Exact dimer ground states of a spin-(½, ½, 1, 1) chain with two dimers per cell

Each cell n ∈ ℤ has spins aₙ, bₙ, cₙ and dₙ of lengths ½, ½, 1 and 1 (ħ = 1), in that order. With Tₙ = aₙ + bₙ and Uₙ = cₙ + dₙ,

H = D + λV, D = Σₙ [0.5 Tₙ² + 0.5 Uₙ²], V = Σₙ [dₙ·Tₙ₊₁ + dₙ·Tₙ + dₙ·Uₙ₊₁ + bₙ·Uₙ].

Singlets on these dimers have energy 0. Bracket the range −λ₋ ≤ λ ≤ λ₊ in which no state is lower.

Bounds are rounded outwards (lower ones down, upper ones up), but values after ≈ are rounded to the nearest. Percentages come from the printed bounds.

If C is a spin, or a sum of spins, outside a dimer of total spin T, and has length at most ℓ, then −r T²/2 ≤ C·T ≤ ℓ T²/2, with r = 1 for ℓ = ½ and ℓ + 1 otherwise, the triplet being the worst case. H ≥ 0 as long as each dimer's term in D pays for its terms in λV.

For λ > 0, the terms of V, grouped by dimer, obey (dₙ₋₁ + dₙ)·Tₙ ≥ −3 Tₙ²/2 and (dₙ₋₁ + bₙ)·Uₙ ≥ −(5/2) Uₙ²/2, so λ₊ ≥ 1/3. H is also the sum of the translates of

0.5 T₂² + (1/6) U₁² + (1/3) U₂² + λ[d₁·T₂ + d₂·T₂ + d₁·U₂ + 0.5 b₁·U₁ + 0.5 b₂·U₂],

which on b₁…d₂ first turns negative at |λ| = 0.4189 for total spin ½, 0.4600 for 3/2, 0.6641 for 5/2 and 1.3816 for 7/2 (and no sooner for any other), so λ₊ ≥ 0.418.

Any state with ⟨λV⟩ < 0 wins once |λ| > ⟨D⟩/|⟨V⟩|. Trial states that gained little or nothing are left out. As a product state that repeats every two cells, couple a₁ with b₁ to a singlet, so that ⟨a₁·b₁⟩ = −3/4; couple c₁ + a₂ (spin 3/2) with d₁ to total spin ½, pointing up, so that ⟨c₁·d₁⟩ = −5/3, ⟨d₁·a₂⟩ = −5/6, ⟨cᶻ₁⟩ = 5/9, ⟨aᶻ₂⟩ = 5/18 and ⟨dᶻ₁⟩ = −1/3; couple b₂ + c₂ (spin 3/2) with d₂ to total spin ½, pointing up, so that ⟨b₂·d₂⟩ = −5/6, ⟨c₂·d₂⟩ = −5/3, ⟨bᶻ₂⟩ = 5/18, ⟨cᶻ₂⟩ = 5/9 and ⟨dᶻ₂⟩ = −1/3. Per cell this has ⟨D⟩ = 121/162 and ⟨V⟩ = −7/6, so λ₊ ≤ 121/189 ≈ 0.6402. The best state of a finite run, with singlets elsewhere, gives λ₊ ≤ 0.5639 on c₁…d₂ (total spin 1) and 0.5536 on a₁…d₂ (1). Matrix-product states of bond dimension χ give λ₊ ≤ 1.6567/3.0022 ≤ 0.5519 (χ = 4), 1.0158/1.9383 ≤ 0.5241 (χ = 8), 0.7383/1.4235 ≤ 0.5187 (χ = 16) and 0.7512/1.4504 ≤ 0.518 (χ = 32). The shares printed above for b₁…d₂ are rounded, so its optimized bound below is higher. Sharing each term among its copies in a cluster, equally or optimally, gives these lower bounds on λ₊:

best cluster tried of each length | equal shares | optimized | short of 0.518 by | time
d₁…d₂ | 0.363 | 0.363 | 30% | 0.03 s
c₁…d₂ | 0.3829 | 0.408 | 21% | 0.05 s
b₁…d₂ | 0.409 | 0.419 | 19% | 0.08 s
a₁…d₂ | 0.387 | 0.460 | 11% | 0.2 s
d₁…d₃ | 0.363 | 0.476 | 8.1% | 2 s
d₁…a₄ | 0.363 | 0.476 | 8.1% | 8 s

So 0.476 ≤ λ₊ ≤ 0.518. The lower bound comes from the row d₁…d₃, and the upper from the state with χ = 32, by separate certificates that are not printed.

For λ < 0, the terms of −V, grouped by dimer, obey −(dₙ₋₁ + dₙ)·Tₙ ≥ −2 Tₙ²/2 and −(dₙ₋₁ + bₙ)·Uₙ ≥ −(3/2) Uₙ²/2, so λ₋ ≥ 1/2. H is also the sum of the translates of

0.5 T₂² + 0.5 U₂² + λ[d₁·T₂ + d₂·T₂ + d₁·U₂ + b₂·U₂],

which on d₁…d₂ first turns negative at |λ| = 0.6302 for total spin 2, 0.6334 for 3 and 0.8000 for 4 (and no sooner for any other), so λ₋ ≥ 0.63.

As a product state that repeats every cell, point a₁, b₁, c₁, d₁ up. Per cell this has ⟨D⟩ = 4 and ⟨V⟩ = 5, so λ₋ ≤ 4/5. Finite runs give λ₋ ≤ 0.7810 on c₁…d₂ (total spin 2) and 0.7712 on a₁…d₂ (2). Matrix-product states give λ₋ ≤ 3.3071/4.3250 ≤ 0.7647 (χ = 1), 2.5138/3.6029 ≤ 0.6978 (χ = 4), 1.9214/2.8663 ≤ 0.6704 (χ = 8), 1.4975/2.2615 ≤ 0.6622 (χ = 16) and 1.5189/2.2966 ≤ 0.6614 (χ = 32). Clusters give these lower bounds on λ₋:

best cluster tried of each length | equal shares | optimized | short of 0.6614 by | time
d₁…d₂ | 0.630 | 0.630 | 4.7% | 0.04 s
c₁…d₂ | 0.540 | 0.631 | 4.6% | 0.07 s
b₁…d₂ | 0.576 | 0.633 | 4.3% | 0.08 s
a₁…d₂ | 0.486 | 0.634 | 4.1% | 0.2 s
d₁…d₃ | 0.630 | 0.641 | 3.1% | 2 s
d₁…a₄ | 0.630 | 0.641 | 3.1% | 8 s

So 0.641 ≤ λ₋ ≤ 0.6614. The lower bound comes from the row d₁…d₃, and the upper from the state with χ = 32, by separate certificates that are not printed.